Three spin-½ fermions on a ring with a barrier

Three spin-½ fermions (ħ = m = 1) move in the continuum on a ring of circumference 4, with −2 ≤ x ≤ 2, in the potential v(x) = 2χ[−0.25, 0.25], where χ is 1 on its interval and 0 elsewhere. They have the Gaussian repulsion w(r) = 2 exp(−4r²) along the chord r = (4/π)|sin(πΔx/4)|. E is the lowest doublet without flux. What does a flux Φ of half a quantum do?

Bounds, including those on w and one-particle levels, are rounded outwards (lower ones down, upper ones up). Tabulated gaps come from the printed numbers.

The lowest one-particle levels are:
Φ | orbital | free wavenumber | energy to first order in v | certified at least
0 | 1 | 0 | 0 + 0.250 | 0.159
0 | 2, 3 | ±(1/2)π | 1.234 + 0.250 ± 0.225 | 1.256, 1.695
0 | 4, 5 | ±π | 4.935 + 0.250 ± 0.159 | 5.020, 5.380
½ | 1, 2 | ±(1/4)π | 0.308 + 0.250 ± 0.244 | 0.314, 0.690
½ | 3, 4 | ±(3/4)π | 2.776 + 0.250 ± 0.196 | 2.826, 3.247
Dropping w gives E ≥ 2 × 0.159 + 1.256 = 1.574, and w ≥ w(4/π) ≥ 0.003 for each of three pairs raises that to 1.583.

A preliminary trial state gives E ≤ 2.54. Bazley's inequality w ≥ P[P(w + c)⁻¹P]⁻¹P − c holds for any projection P and shift c > 0. If P keeps the orbital products with energy under the cutoff 2.54 + 3c, all others stay at or above 2.54, and a finite matrix gives the bound. Projected singly, the pairs in the orbitals (1,1,2), even or odd under exchange, would trade means for harmonic means:
pair | number | ⟨w⟩ | 1/⟨1/(w + 0.15)⟩ − 0.15
(1,1) even | 1 | 0.521 | 0.130
(1,2) odd | 1.5 | 0.475 − 0.397 ≈ 0.078 | 0.031
(1,2) even | 0.5 | 0.475 + 0.397 ≈ 0.872 | 0.332
First order is about 1.574 + 0.521 + 1.5 × 0.078 + 0.5 × 0.872 ≈ 2.648. The cutoff 2.99 keeps three doublets and gives 1.917. The best trial state's main configurations in the first eight orbitals have these uncertified weights.
orbitals | energy | in that matrix's lowest state | in the best trial state
(1,1,2) | 2 × 0.159 + 1.256 = 1.574 | 1.0000 | 0.9682
(1,2,3) | 0.159 + 1.256 + 1.695 = 3.110 | left out | 0.0115
(2,3,3) | 1.256 + 2 × 1.695 = 4.646 | left out | 0.0111
(1,2,5) | 0.159 + 1.256 + 5.380 = 6.795 | left out | 0.0035
(1,3,4) | 0.159 + 1.695 + 5.020 = 6.874 | left out | 0.0032
(1,1,4) | 2 × 0.159 + 5.020 = 5.338 | left out | 0.0009
(2,4,4) | 1.256 + 2 × 5.020 = 11.296 | left out | 0.0005
all others | – | under 0.0005 | 0.0011

Rayleigh–Ritz gives upper bounds, and gaps are relative to w's effect, 0.960.
c | cutoff | states | lower | upper | gap | time
0.15 | 2.99 | 3 | 1.91 | 2.66 | 78% | 20 ms
1 | 5.54 | 9 | 2.37 | 2.59 | 23% | 20 ms
3 | 11.54 | 31 | 2.509 | 2.544 | 3.6% | 30 ms
7 | 23.54 | 112 | 2.5315 | 2.5351 | 0.38% | 40 ms
15 | 47.54 | 322 | 2.53387 | 2.53401 | 0.015% | 80 ms
30 | 92.54 | 904 | 2.533930 | 2.533978 | 0.0050% | 0.41 s
At the fixed cutoff 47.54, c = 0.75 gives 2.53299, c = 7.5 gives 2.53380, c = 15 gives 2.53387 and c = 16.5 gives only the omitted states' 47.54 − 3 × 16.5 = −1.96. Altogether 2.533930 ≤ E ≤ 2.533978. Even without w, the enclosures of the orbital energies would leave a gap of 3.7×10⁻⁵.

The same method encloses the other states.
state | bound without w | main orbitals and weight | lower | upper | minus E
lowest quartet at Φ = 0 | 3.110 | (1,2,3), over 99% | 3.498713 | 3.498793 | [0.964735, 0.964863]
lowest doublet at Φ = ½ | 1.318 | (1,1,2), 97% | 2.284052 | 2.284107 | [−0.249926, −0.249823]
lowest quartet at Φ = ½ | 3.830 | (1,2,3), over 99% | 4.209351 | 4.209413 | [1.675373, 1.675483]
The flux lowers the ground state by between 0.249823 and 0.249926. The ground state is a doublet at both fluxes.

Other repulsions give:
w | ground state at Φ = 0 | at Φ = ½ | shift
0.2 exp(−4r²) | doublet [1.68153, 1.68158] | doublet [1.42642, 1.42648] | [−0.25516, −0.25505]
0.5 exp(−4r²) | doublet [1.83627, 1.83632] | doublet [1.58239, 1.58244] | [−0.25393, −0.25383]
exp(−4r²) | doublet [2.08244, 2.08249] | doublet [1.83033, 1.83039] | [−0.25216, −0.25205]
3 exp(−4r²) | doublet [2.93623, 2.93630] | doublet [2.68674, 2.68682] | [−0.24956, −0.24941]